SU(4) electrons at fillings 2/5, 4/5 and 3/2 of a Landau level that is 90% n = 1 and 10% n = 0, with softened Coulomb repulsion

Electrons with four degenerate flavours on the infinite plane are confined to a Landau level that is 90% n = 1 and 10% n = 0, with ν particles per flux quantum. Lengths are in magnetic lengths ℓ, and energies in e²/ℓ. The Coulomb law is softened over a length 1.5. The pair potential is v(r) = 1/√(r² + 2.25), with transform v̂(k) = 2π exp(−1.5k)/k. The level's form factor is F = 1 − (9/20)x, with x = k². We bound ε, the least interaction energy per particle less the uniform mean field, over all flavour states, in this projected model.

Bounds are rounded outwards: lower ones and their terms down, and upper ones (the trial states' energies) up. Gaps and percentages come from the printed numbers.

The guiding centres Rⱼ have a structure factor s = ⟨|Σⱼ exp(ik·Rⱼ)|²⟩/N ≥ 0, averaged over angles and without the mean density's peak. Write x = k² and [f] = ∫s f exp(−x/2) dx. A particle has on average aₘ = 2ν − 2(−1)ᵐ + [Lₘ] ≥ 0 partners of relative angular momentum m, with Laguerre's Lₘ(x). Swapping a pair's flavours gives −(−1)ᵐ, so the SU(4) generators' structure factor, also nonnegative, has moments [Lₘ]′ = 15/2 − (5/4)aₘ for even m and −15/2 + (3/4)aₘ for odd m. With U = (1 − (9/20)x)² v̂/(4π), ε = ε₀ + [U]/2, where ε₀ = −½∫U exp(−x/2) dx = −0.20357, rounded down. Since s ≥ 0, any W ≤ U has [W] ≤ [U], and any Y ≥ 0 has [Y] ≥ 0. A certificate is a W whose moment the constraints bound from below. Interval arithmetic proves each inequality for all x > 0.

ν = 2/5.
W = 0.00121L₀ + 0.00123L₂ + 0.0005L₃ = 0.00294 − 0.00396x + 0.00273x²/2 − 0.0005x³/6 ≤ U

x | 0.5 | 1 | 2.3 | 4 | 7 | 9.4 | 15
U | 0.1470 | 0.0337 | 0.00004 | 0.0080 | 0.0165 | 0.0171 | 0.0128
W | 0.0013 | 0.0003 | 0.00004 | 0.0036 | 0.0135 | 0.0171 | −0.0306

So [W] = 0.00388 − 0.00588ν + 0.00121a₀ + 0.00123a₂ + 0.0005a₃, and ε ≥ −0.20357 + 0.00076 = −0.20281.

ν = 4/5. No short certificate was found that gains much.

ν = 3/2. No short certificate was found that gains much.

Upper bounds come from Hartree–Fock states with full flavours and one partly filled. Uniform occupation f of a flavour gives its particles fε₀.

State | ν = 2/5 | ν = 4/5 | ν = 3/2
uniform occupation | −0.0814 | −0.1628 | −0.1696
stripes | −0.1813 (period 5.2) | −0.1935 (period 5.8) | −0.1975 (period 5.1)
triangular Wigner crystal | −0.1876 | −0.1989 (of holes) | −0.1984
triangular crystal of 2-particle bubbles | −0.1875 | −0.1927 (of holes) | −0.1988
triangular crystal of 3-particle bubbles | −0.1802 | – | −0.1981

Optimized lower bounds follow, first from the pair constraints up to a given m, and last with one group of them left out.

Constraints | ν = 2/5 | ν = 4/5 | ν = 3/2 | Time
s ≥ 0 alone | −0.2036 | −0.2036 | −0.2036 | –
m ≤ 1 | −0.2036 | −0.2036 | −0.2036 | 0.04 s
m ≤ 3 | −0.2028 | −0.2036 | −0.2036 | 0.05 s
m ≤ 5 | −0.2028 | −0.2036 | −0.2036 | 0.1 s
m ≤ 7 | −0.2028 | −0.2036 | −0.2036 | 0.09 s
m ≤ 11 | −0.2028 | −0.2036 | −0.2036 | 0.1 s
m ≤ 15 | −0.2028 | −0.2036 | −0.2036 | 0.2 s
m ≤ 19 | −0.2028 | −0.2036 | −0.2036 | 0.2 s
m ≤ 18 without aₘ ≥ 0 | −0.2036 | −0.2036 | −0.2036 | –
m ≤ 19 without the flavour channel | −0.2028 | −0.2036 | −0.2036 | –

With gaps relative to the best trial energy:
At ν = 2/5, −0.2028 ≤ ε ≤ −0.1876 (8.1%); at maximal polarization, the pair constraints of the one partly filled flavour give no better bound.
At ν = 4/5, −0.2036 ≤ ε ≤ −0.1989 (2.4%); at maximal polarization, the pair constraints of the one partly filled flavour give ε ≥ −0.2018.
At ν = 3/2, −0.2036 ≤ ε ≤ −0.1988 (2.4%); at maximal polarization, the pair constraints of the one partly filled flavour give ε ≥ −0.2034.

The first amplitudes at the relaxations' optima are uncertified, and 0 means under 0.0005. They're left out for ν = 4/5 and ν = 3/2.

m | 0 | 1 | 2 | 3 | 4 | 5 | 6 | 7
pseudopotential Vₘ | 0.375 | 0.324 | 0.287 | 0.256 | 0.231 | 0.211 | 0.195 | 0.182
ν = 2/5: aₘ with pair constraints | 0 | 0.59 | 0 | 0 | 0 | 5.33 | 1.18 | 0
in the best trial state | 0 | 0.59 | 0 | 2.01 | 0 | 2.12 | 0 | 1.28